Charge transfer with three strictly correlated electrons on 7 sites of a body-centred cubic lattice

A finite lattice model has three electrons, at most one per site. With coordinates in units of 1/√3, the sites are A (1,1,0), B (0,0,1), C (2,0,1), D (1,1,2), E (3,1,2), F (2,0,3), G (1,1,4). The Coulomb pair energy 100/r is rounded to w = 100, 87, 61, 52, 43 at squared distances r² = 1, 4/3, 8/3, 11/3, 16/3. For 0 ≤ x ≤ 0.85 the mean occupations are ρ = A 0.15 + x, B 0.25, C 0.25, D 0.45, E 0.35, F 0.55, G 1 − x. A plan is a mixture of configurations (lists of occupied sites) with these means, and V(x) is the least mean repulsion of any plan.

The pair energies are
    B   C   D   E   F   G
A 100 100  87  61  52  43
B      87 100  52  61  52
C         100 100  87  52
D              87 100  87
E                 100  61
F                     100

Lower bounds. For a potential u on the sites, let c be the least of repulsion minus summed u over the 35 configurations. Averaging over a plan gives V(x) ≥ c + Σ u_i ρ_i(x), a line of slope u_A − u_G. Each u below is optimal at the stated x, and a configuration that attains c is in brackets.
1. At x = 0, u = (0, 18, 44, 88, 40, 88, 44) has c = 239 − 176 = 63 (ADF) and Σuρ = 161.5 − 44x, so V ≥ 224.5 − 44x.
2. At x = 0.85, u = (48, 44, 70, 70, 40, 44, 0) has c = 213 − 136 = 77 (ABF) and Σuρ = 105.4 + 48x, so V ≥ 182.4 + 48x.
3. Lines 1 and 2 cross at x ≈ 0.46, where u = (0, 0, 44, 48, 18, 48, 4) has c = 239 − 96 = 143 (ADF) and Σuρ = 69.3 − 4x, so V ≥ 212.3 − 4x.
4. Lines 1 and 3 cross at x ≈ 0.31, where u = (0, 0, 44, 70, 40, 70, 26) has c = 239 − 140 = 99 (ADF) and Σuρ = 121 − 26x, so V ≥ 220 − 26x.
5. Lines 2 and 3 cross at x ≈ 0.58, where u = (22, 22, 66, 70, 40, 44, 0) has c = 235 − 132 = 103 (ADE) and Σuρ = 95 + 22x, so V ≥ 198 + 22x.

Upper bounds. At both ends, and wherever the highest line changes, a plan attains it:
x = 0: 0.35 DEG + 0.25 BFG + 0.15 AFG + 0.15 CFG + 0.1 CDG costs 0.35·235 + 0.25·213 + 0.15·195 + 0.15·239 + 0.1·239 = 224.5.
Lines 1 and 4, x = 4.5/18 = 0.25: 0.25 ADF + 0.25 BEG + 0.15 AFG + 0.15 CFG + 0.1 CDG + 0.1 DEG costs 0.25·239 + 0.25·165 + 0.15·195 + 0.15·239 + 0.1·239 + 0.1·235 = 213.5.
Lines 4 and 3, x = 7.7/22 = 0.35: 0.35 ADF + 0.25 BEG + 0.15 CFG + 0.1 AEG + 0.1 CDG + 0.05 AFG costs 0.35·239 + 0.25·165 + 0.15·239 + 0.1·165 + 0.1·239 + 0.05·195 = 210.9.
Lines 3 and 5, x = 14.3/26 = 0.55: 0.4 ADF + 0.3 AEG + 0.15 BCF + 0.05 BCG + 0.05 BEG + 0.05 CDG costs 0.4·239 + 0.3·165 + 0.15·235 + 0.05·191 + 0.05·165 + 0.05·239 = 210.1.
Lines 5 and 2, x = 15.6/26 = 0.6: 0.4 ADF + 0.3 AEG + 0.15 BCF + 0.1 BCG + 0.05 ADE costs 0.4·239 + 0.3·165 + 0.15·235 + 0.1·191 + 0.05·235 = 211.2.
x = 0.85: 0.3 ADE + 0.25 ABF + 0.15 ACF + 0.15 ADF + 0.1 ACG + 0.05 AEG costs 0.3·235 + 0.25·213 + 0.15·239 + 0.15·239 + 0.1·195 + 0.05·165 = 223.2.
Mixing neighbouring plans attains it in between, so V is exact throughout. Its greatest sag below its end-to-end chord is 13.56, and relative to that the largest gap was 45% with 2 lines, 7.3% with 3 and 4.8% with 4.

At a kink two potentials are optimal, so their difference stops a combination of counts n from fluctuating:
x | slope | in every optimal plan
0.25 | −44 → −26 | n(ACE) = 1
0.35 | −26 → −4 | n(ABC) = 1
0.55 | −4 → 22 | n(FG) = 1
0.6 | 22 → 48 | 13n(A) + 11n(B) + 2n(C) = 13, and also n(AB) = 1
For any bias b between −4 and 22, V(x) − bx is least at x = 0.55.